Conserved strings in an Ising model with transverse fields on some sites on a bow tie

Each site has a spin ½ with Pauli matrices X, Y, Z, and a string is a product of these. Find the lowest eigenvalue E₀, and the next, of
  (a) H = −Z₁Z₂ − Z₁Z₃ − Z₂Z₃ − Z₃Z₄ − Z₃Z₅ − Z₄Z₅ − X₄
  (b) H = −Z₁Z₂ − Z₁Z₃ − Z₂Z₃ − Z₃Z₄ − Z₃Z₅ − Z₄Z₅ − X₁ − 3X₄
  (c) H = −2Z₁Z₂ − 2Z₁Z₃ − 2Z₂Z₃ − 2Z₃Z₄ − 2Z₃Z₅ − 2Z₄Z₅ − X₄
  (d) H = 2Z₁Z₂ + 4Z₁Z₃ + 4Z₂Z₃ + Z₃Z₄ + Z₃Z₅ + 4Z₄Z₅ − 3X₂

Lower bounds are rounded down. Percentages come from the rounded numbers as printed.

(a) A sum Σ aP of mutually anticommuting strings squares to Σ a², so it is at least −√(Σ a²). Splitting the terms into such groups,
  −X₄ − Z₃Z₄ ≥ −√(1 + 1) = −√2
  −Z₁Z₂ − Z₁Z₃ − Z₂Z₃ − Z₃Z₅ − Z₄Z₅ ≥ −5 (term by term)
and E₀ ≥ −5 − √2 ≥ −6.4143.

The independent strings q₁ = Z₁Z₂, q₂ = Z₁Z₃ and q₃ = Z₃Z₅ commute with each other and with every term, so each can be set to ±1. Since Z₄Z₅ = q₃·Z₃Z₄, Z₁Z₂ = q₁, Z₁Z₃ = q₂, Z₂Z₃ = q₁q₂, Z₃Z₅ = q₃,
  H = −q₁ − q₂ − q₁q₂ − q₃ + (−1 − q₃)Z₃Z₄ − X₄.
Here Z₃Z₄ and X₄ anticommute. In a sector their sum is traceless, and gives a square root with either sign.

Each row is a sector. Its lowest level is the constant, if any, minus the length of each vector of coefficients.
q₁ q₂ q₃ | constant | coefficients of Z₃Z₄, X₄ | lowest level
+ + + | −4 | (−2, −1) | −4 − √5 ≈ −6.236
+ + − | −2 | (0, −1) | −3
+ − + | 0 | (−2, −1) | −√5 ≈ −2.236
+ − − | 2 | (0, −1) | 1
− + + | 0 | (−2, −1) | −√5 ≈ −2.236
− + − | 2 | (0, −1) | 1
− − + | 0 | (−2, −1) | −√5 ≈ −2.236
− − − | 2 | (0, −1) | 1

Each choice of the q's and of the roots' signs holds two states. So E₀ = −4 − √5 ≈ −6.2361, with two states. The next level is −3, and the gap is 1 + √5 ≈ 3.2361. The first bound was 2.9% too low.

(b) Grouping the terms,
  −X₁ − Z₁Z₂ ≥ −√(1 + 1) = −√2
  −3X₄ − Z₃Z₄ ≥ −√(9 + 1) = −√10
  −Z₁Z₃ − Z₂Z₃ − Z₃Z₅ − Z₄Z₅ ≥ −4 (term by term)
and E₀ ≥ −4 − √2 − √10 ≥ −8.5765.

The independent strings q₁ = Z₂Z₃ and q₂ = Z₃Z₅ commute with each other and with every term, so each can be set to ±1. Since Z₁Z₃ = q₁·Z₁Z₂, Z₄Z₅ = q₂·Z₃Z₄, Z₂Z₃ = q₁, Z₃Z₅ = q₂,
  H = −q₁ − q₂ + (−1 − q₁)Z₁Z₂ − X₁ + (−1 − q₂)Z₃Z₄ − 3X₄.
Here Z₁Z₂ and X₁ anticommute, and Z₃Z₄ and X₄ anticommute, while the two groups commute. In a sector both groups and their product are traceless, so each gives a square root with either sign.

q₁ q₂ | constant | coefficients of Z₁Z₂, X₁ | coefficients of Z₃Z₄, X₄ | lowest level
+ + | −2 | (−2, −1) | (−2, −3) | −2 − √5 − √13 ≈ −7.842
+ − | 0 | (−2, −1) | (0, −3) | −3 − √5 ≈ −5.236
− + | 0 | (0, −1) | (−2, −3) | −1 − √13 ≈ −4.606
− − | 2 | (0, −1) | (0, −3) | −2

Each choice of the q's and of the roots' signs holds two states. So E₀ = −2 − √5 − √13 ≈ −7.8416, with two states. The next level is −3 − √5, and the gap is −1 + √13 ≈ 2.6056. The first bound was 9.4% too low.

(c) Grouping the terms,
  −X₄ − 2Z₃Z₄ ≥ −√(1 + 4) = −√5
  −2Z₁Z₂ − 2Z₁Z₃ − 2Z₂Z₃ − 2Z₃Z₅ − 2Z₄Z₅ ≥ −10 (term by term)
and E₀ ≥ −10 − √5 ≥ −12.2361.

The independent strings q₁ = Z₁Z₂, q₂ = Z₁Z₃ and q₃ = Z₃Z₅ commute with each other and with every term, so each can be set to ±1. Since Z₄Z₅ = q₃·Z₃Z₄, Z₁Z₂ = q₁, Z₁Z₃ = q₂, Z₂Z₃ = q₁q₂, Z₃Z₅ = q₃,
  H = −2q₁ − 2q₂ − 2q₁q₂ − 2q₃ + (−2 − 2q₃)Z₃Z₄ − X₄.
Here Z₃Z₄ and X₄ anticommute. In a sector their sum is traceless, and gives a square root with either sign.

q₁ q₂ q₃ | constant | coefficients of Z₃Z₄, X₄ | lowest level
+ + + | −8 | (−4, −1) | −8 − √17 ≈ −12.123
+ + − | −4 | (0, −1) | −5
+ − + | 0 | (−4, −1) | −√17 ≈ −4.123
+ − − | 4 | (0, −1) | 3
− + + | 0 | (−4, −1) | −√17 ≈ −4.123
− + − | 4 | (0, −1) | 3
− − + | 0 | (−4, −1) | −√17 ≈ −4.123
− − − | 4 | (0, −1) | 3

Each choice of the q's and of the roots' signs holds two states. So E₀ = −8 − √17 ≈ −12.1231, with two states. The next level is −5, and the gap is 3 + √17 ≈ 7.1231. The first bound was 0.93% too low.

(d) Grouping the terms,
  −3X₂ + 4Z₂Z₃ ≥ −√(9 + 16) = −5
  2Z₁Z₂ + 4Z₁Z₃ + Z₃Z₄ + Z₃Z₅ + 4Z₄Z₅ ≥ −12 (term by term)
and E₀ ≥ −17.

The independent strings q₁ = Z₁Z₃, q₂ = Z₃Z₄ and q₃ = Z₃Z₅ commute with each other and with every term, so each can be set to ±1. Since Z₂Z₃ = q₁·Z₁Z₂, Z₁Z₃ = q₁, Z₃Z₄ = q₂, Z₃Z₅ = q₃, Z₄Z₅ = q₂q₃,
  H = 4q₁ + q₂ + q₃ + 4q₂q₃ + (2 + 4q₁)Z₁Z₂ − 3X₂.
Here Z₁Z₂ and X₂ anticommute. In a sector their sum is traceless, and gives a square root with either sign.

q₁ q₂ q₃ | constant | coefficients of Z₁Z₂, X₂ | lowest level
+ + + | 10 | (6, −3) | 10 − 3√5 ≈ 3.292
+ + − | 0 | (6, −3) | −3√5 ≈ −6.708
+ − + | 0 | (6, −3) | −3√5 ≈ −6.708
+ − − | 6 | (6, −3) | 6 − 3√5 ≈ −0.708
− + + | 2 | (−2, −3) | 2 − √13 ≈ −1.606
− + − | −8 | (−2, −3) | −8 − √13 ≈ −11.606
− − + | −8 | (−2, −3) | −8 − √13 ≈ −11.606
− − − | −2 | (−2, −3) | −2 − √13 ≈ −5.606

Each choice of the q's and of the roots' signs holds two states. So E₀ = −8 − √13 ≈ −11.6056, with four states. The next level is −3√5, and the gap is 8 − 3√5 + √13 ≈ 4.8973. The first bound was 46% too low.